³¹Na in the d5/2–s1/2–d3/2 shell model with a surface delta force, spin 9/2

³¹Na is modelled as three protons outside an inert ²⁸O core, in the finite basis of the orbits 0d5/2, 1s1/2 and 0d3/2 at ε = 0, 3.5 and 6 MeV. They interact only through the surface delta force −4πA δ(Ω₁₂), with all radial integrals set to 1 and A = 0.5 MeV. Bound E, the lowest of the 5 levels with spin I = 9/2.

Bounds are rounded outwards (lower ones down, upper ones up). Gaps come from the printed numbers.

Diagonal elements of the interaction V, in MeV:
d5/2–d5/2, J = 0, 2, 4: −1.50, −0.34, −0.14
d5/2–s1/2, J = 2, 3: −0.60, 0
d5/2–d3/2, J = 1…4: 0, −0.17, 0, −0.57
s1/2–s1/2, J = 0: −0.50
s1/2–d3/2, J = 1, 2: 0, −0.40
d3/2–d3/2, J = 0, 2: −1.00, −0.20
Between J = 0 pairs in d5/2, s1/2, d3/2, V ≈ [−1.50, −0.87, −1.22; −0.87, −0.50, −0.71; −1.22, −0.71, −1.00].

Average over all determinants of (d5/2)³. Pair counts times means of the unrounded V are 3·(−0.300) for d5/2–d5/2. With Σε = 0, this centroid, taken without regard to spin, is −0.90.

H is the sum over 3 pairs of V + (ε₁ + ε₂)/2, whose lowest eigenvalues are at least −1.920 (J = 0), −0.582 (J = 2), −0.175 (J = 4) and 1.175 (J = 2). So E ≥ 3·(−1.920) ≥ −5.76. By Sasaki's bound one pair state holds at most (3 − 1)/2 = one pair, so filling the multiplets gives E ≥ 1·(−1.920) + 2·(−0.582) ≥ −3.09.

Minimizing ⟨H⟩ over two-body density matrices that obey necessary conditions gives a lower bound. Coupled to good angular momentum, the matrix has 30 entries, with ⟨I²⟩ = 99/4 (which fixes the spin only on average). D, Q and G require ⟨O†O⟩ ≥ 0 for O = aa, a†a† and a†a, and T1 and T2 require ⟨O†O + OO†⟩ ≥ 0 for a†a†a† and a†a†a, in blocks labelled by the rank of O. Where a row's optimum clearly violates a block not yet imposed, one is named.
conditions | blocks, largest size | E ≥ | gap | violated eigenvalue | time
D | 5, 5 | −1.338 | 24% | G(3): −0.037 | 10 ms
DQ | 10, 5 | −1.338 | 24% | G(3): −0.037 | 20 ms
DG | 11, 8 | −1.118 | 17% | T2(1/2): −0.35 | 50 ms
DQG | 16, 8 | −1.118 | 17% | T2(1/2): −0.35 | 50 ms
+T1 | 22, 10 | −0.664 | 1.5% | T2(3/2): −0.0043 | 70 ms
+T2 | 29, 32 | −0.633 | 0.47% | – | 0.2 s
From above, diagonalization (6 states, 6 ms) gives −0.619. So −0.633 ≤ E ≤ −0.619 MeV, with the lower bound from the +T2 row, whose own certificate isn't printed. Gaps to that upper bound are shares of 3.00 MeV, the depth of V's lowest eigenvalue.

In the trial state, the DQG certificate's squares make up its gap of 0.499 MeV (G 95%, D 5%). Of its 6 G blocks, these matter most. Listed, from unrounded values, are the lowest eigenvalue at the DQ optimum, the MeV lost if the block is dropped, its squares' value in the trial state, and the main transitions in its leading square.
block | eigenvalue | loss | value | transitions
(3) | −0.04 | 0.12 | 0.43 | 65% d3/2→d5/2, 19% d5/2→d5/2, 13% s1/2→d5/2
(1) | −0.01 | 0.030 | 0.03 | 32% d3/2→d3/2, 24% d3/2→d5/2, 23% d3/2→s1/2

The orbits' occupations (uncertified), and the number of pairs in the fullest J = 0 state:
optimum | d5/2 | s1/2 | d3/2 | pairs
DQ | 2.94 | 0.02 | 0.04 | 0.47
DQG | 2.96 | 0.02 | 0.02 | 0.37
+T1 | 2.98 | 0.01 | 0.02 | <0.001
+T2 | 2.98 | 0.01 | 0.01 | 0.002
diagonalization | 2.99 | 0.003 | 0.01 | 0

The lowest level of each of these spins, with the same H, has these two lower bounds and upper bound:
I | DQG | +T2 | E ≤
1/2 | −2.53 | −1.86 | 1.32
3/2 | −2.36 | −1.93 | −1.09
5/2 | −2.08 | −1.80 | −1.69
7/2 | −1.67 | −1.31 | 2.24
9/2 | −1.12 | −0.64 | −0.61
11/2 | 3.81 | 4.92 | 4.93
These figures can't order I = 1/2 or 3/2 against I = 5/2. Above the I = 5/2 level, I = 9/2 lies at 1.05 to 1.19, I = 7/2 lies at 0.38 to 4.04 and I = 11/2 lies at 6.61 to 6.73 MeV.